Boundary terms in a cluster bound for the spinless model with two repulsions on the dimerized chain at n = 3/8

Spinless fermions move on an infinite one-dimensional lattice with sites A and B in each cell. Each cell's bonds, with the far end's cell offset in brackets, are of three types:
  α (strong): A–B, with t = 1, V = 1
  β (weak): B–A(1), with t = 0.8, V = 0.8
  γ (farther pairs): A–A(1), B–B(1), with t = 0, V = 0.5
Each site has four bonds.

  H = Σ_bonds [−t T_ij + V n_i n_j],

with T_ij = c†_i c_j + h.c. and n_i = c†_i c_i. There are n = 3/8 fermions per site, or 3/4 per cell, and e is the ground-state energy per site.

Take the cluster A0 B0 A1 B1 A2 B2 A3 B3, with sites numbered 1 to 8 in that order. Sites are named by position, so B1 is site B of cell 1. Which equalities between the means of equivalent operators raise its lower bound on e most, starting from equal weights?

Bounds are rounded outwards (lower ones down, upper ones up). Gaps and percentages come from the printed numbers.

Averaging a ground state over the lattice's symmetries keeps its energy and gives equivalent terms equal means. All sites are equivalent. So if a cluster operator h has the same total coefficient, for each type of term, as one cell of H − μ Σ n_i, then 2e − 0.75μ = ⟨h⟩, which is at least the lowest level λ of h over all sectors of particle number. Each bound has its own best μ, and a cluster's means refer to a mixture of the lowest states of h with the right density. The cluster has the bonds α 12 34 56 78, β 23 45 67, γ 13 24 35 46 57 68. Equal weights give
  h = −0.25(T_12 + T_34 + T_56 + T_78) − (4/15)(T_23 + T_45 + T_67) + 0.25(n_1 n_2 + n_3 n_4 + n_5 n_6 + n_7 n_8) + (4/15)(n_2 n_3 + n_4 n_5 + n_6 n_7) + (1/6)(n_1 n_3 + n_2 n_4 + n_3 n_5 + n_4 n_6 + n_5 n_7 + n_6 n_8) − μ[0.25(n_1 + n_2 + n_3 + n_4 + n_5 + n_6 + n_7 + n_8)],
and e ≥ −0.4792 at μ ≈ 0.00. The largest sector has 70 states. Some of the means that should agree are (uncertified)
  T_12 0.836, T_34 0.427;
  n_1 n_2 0.007, n_3 n_4 0.043;
  T_23 0.509, T_45 0.771;
  n_2 n_3 0.039, n_4 n_5 0.012;
  n_1 n_3 0.058, n_2 n_4 0.175, n_3 n_5 0.070;
  n_1 0.398, n_2 0.463, n_3 0.232, n_4 0.407.

Upper bounds come from trial states. Uncorrelated sites, filled at random, have energy 63/320. A Hartree–Fock state with about equal densities on all sites gives e ≤ −0.4203. Matrix-product states of bond dimension 16 and 40 give e ≤ −0.4254 and −0.4255. A gap is the distance from a lower bound to −0.4255, relative to the energy 63/320 + 0.4255 ≈ 0.6224 gained over the uncorrelated sites.

If operators F and G are equivalent in the lattice, a multiple of F − G may be added to h, and the best one forces ⟨F⟩ = ⟨G⟩. Below, operators are averaged over the permutations generated by (1 8)(2 7)(3 6)(4 5). For the five types of operator whose means disagree most, among simple ones on up to three orbitals, imposing just the most violated relation gives
  T_12 − T_34, with mean 0.409: e ≥ −0.4489;
  T_13 − T_24, with mean 0.296: e ≥ −0.4673;
  T_45 − T_23, with mean 0.262: e ≥ −0.4691;
  n_4 T_12 − n_3 T_56, with mean 0.257: e ≥ −0.4576;
  n_2 − n_3, with mean 0.231: e ≥ −0.4649.
Each step below makes such trials and keeps the best, reoptimizing all coefficients. An arrow is a translation, and ~ another symmetry.
step | F | G | their sites | ⟨F⟩, ⟨G⟩ before | both after | lower bound | its rise as a share of the starting gap
1 | T_12 | T_34 | A0 B0 → A1 B1 | 0.836, 0.427 | 0.632 | −0.4489 | 56%
2 | n_1 T_26 | n_3 T_48 | A0 B0 B2 → A1 B1 B3 | −0.014, −0.082 | −0.046 | −0.4456 | 6.1%
3 | n_3 T_78 | n_1 T_56 | A1 A3 B3 → A0 A2 B2 | 0.233, 0.195 | 0.216 | −0.4449 | 1.3%
4 | n_1 T_34 | n_3 T_56 | A0 A1 B1 → A1 A2 B2 | 0.284, 0.252 | 0.266 | −0.4440 | 1.7%
5 | n_4 T_58 | n_2 T_36 | B1 A2 B3 → B0 A1 B2 | 0.053, 0.035 | 0.048 | −0.4436 | 0.7%
6 | n_3 T_16 | n_4 T_16 | A1 A0 B2 ~ B1 A0 B2 | −0.050, −0.059 | −0.055 | −0.4435 | 0.2%
7 | n_1 T_35 | n_3 T_57 | A0 A1 A2 → A1 A2 A3 | 0.122, 0.117 | 0.119 | −0.4435 | 0%
8 | T_24 | T_13 | B0 B1 ~ A0 A1 | 0.248, 0.241 | 0.245 | −0.4435 | 0%
9 | n_1 T_45 | n_3 T_67 | A0 B1 A2 → A1 B2 A3 | 0.199, 0.195 | 0.198 | −0.4435 | 0%

Steps 2, 3, 4, 5, 6, 7, 8 and 9 bring in operators that h did not contain. Rounded to three decimals, the final certificate, at μ = 0.283, adds to h
  0.185(T_12 − T_34) + 0.18(n_1 T_26 − n_3 T_48) + 0.189(n_3 T_78 − n_1 T_56) + 0.129(n_1 T_34 − n_3 T_56) + 0.055(n_4 T_58 − n_2 T_36) + 0.058(n_3 T_16 − n_4 T_16) + 0.04(n_1 T_35 − n_3 T_57) + 0.01(T_24 − T_13) + 0.015(n_1 T_45 − n_3 T_67).
With 0, 1, 2, … fermions the lowest levels are about 0.00, −0.62, −1.063, −1.099, −1.098, −0.75, −0.18, 0.77, 2.23. The proved minimum gives e ≥ [−1.0991 + 0.283 × 0.75]/2 ≥ −0.4435.

Optimizing the weights of H's terms imposes 9 relations and gives −0.4437. Whole families add to that:
family | more relations | lower bound | share of that gap closed
+ n_k T_ij | 30 | −0.4434 | 1.6%
+ n_i n_j | 2 | −0.4434 | 1.6%
+ n_k n_i n_j | 10 | −0.4435 | 1.1%
+ T_ij | 4 | −0.4435 | 1.1%
+ the families on up to two orbitals together | 6 | −0.4434 | 1.6%
+ the families on up to three orbitals together | 46 | −0.4434 | 1.6%
The single families' largest mismatches at the optimized weights are n_4 T_58 0.047 against n_2 T_36 0.040; n_2 n_6 0.119 against n_1 n_5 0.116; n_2 n_3 n_6 0.021 against n_1 n_4 n_5 0.019; T_24 0.252 against T_13 0.236.
The last row took 0.1 s from a warm start, and the nine chosen relations reach 99.7% of its gain over their starting point.

The gap 0.0179 of the best bound splits among the terms of H by the difference of their uncertified means:
term | coefficient per site | mean in the bound | in the best trial state | part of the gap
T_ij on α bonds | −0.5 | 0.63973 | 0.63466 | 0.00254
n_i n_j on α bonds | 0.5 | 0.02906 | 0.03006 | 0.00050
T_ij on β bonds | −0.4 | 0.55359 | 0.52478 | 0.01152
n_i n_j on β bonds | 0.4 | 0.05337 | 0.06012 | 0.00270
n_i n_j on γ bonds | 0.5 | 0.12407 | 0.12527 | 0.00060
These approximate parts add up to 0.01786.

Result: −0.4434 ≤ e ≤ −0.4255, a gap of 2.9%. The lower bound comes from adding the family n_k T_ij, by a separate certificate that is not shown.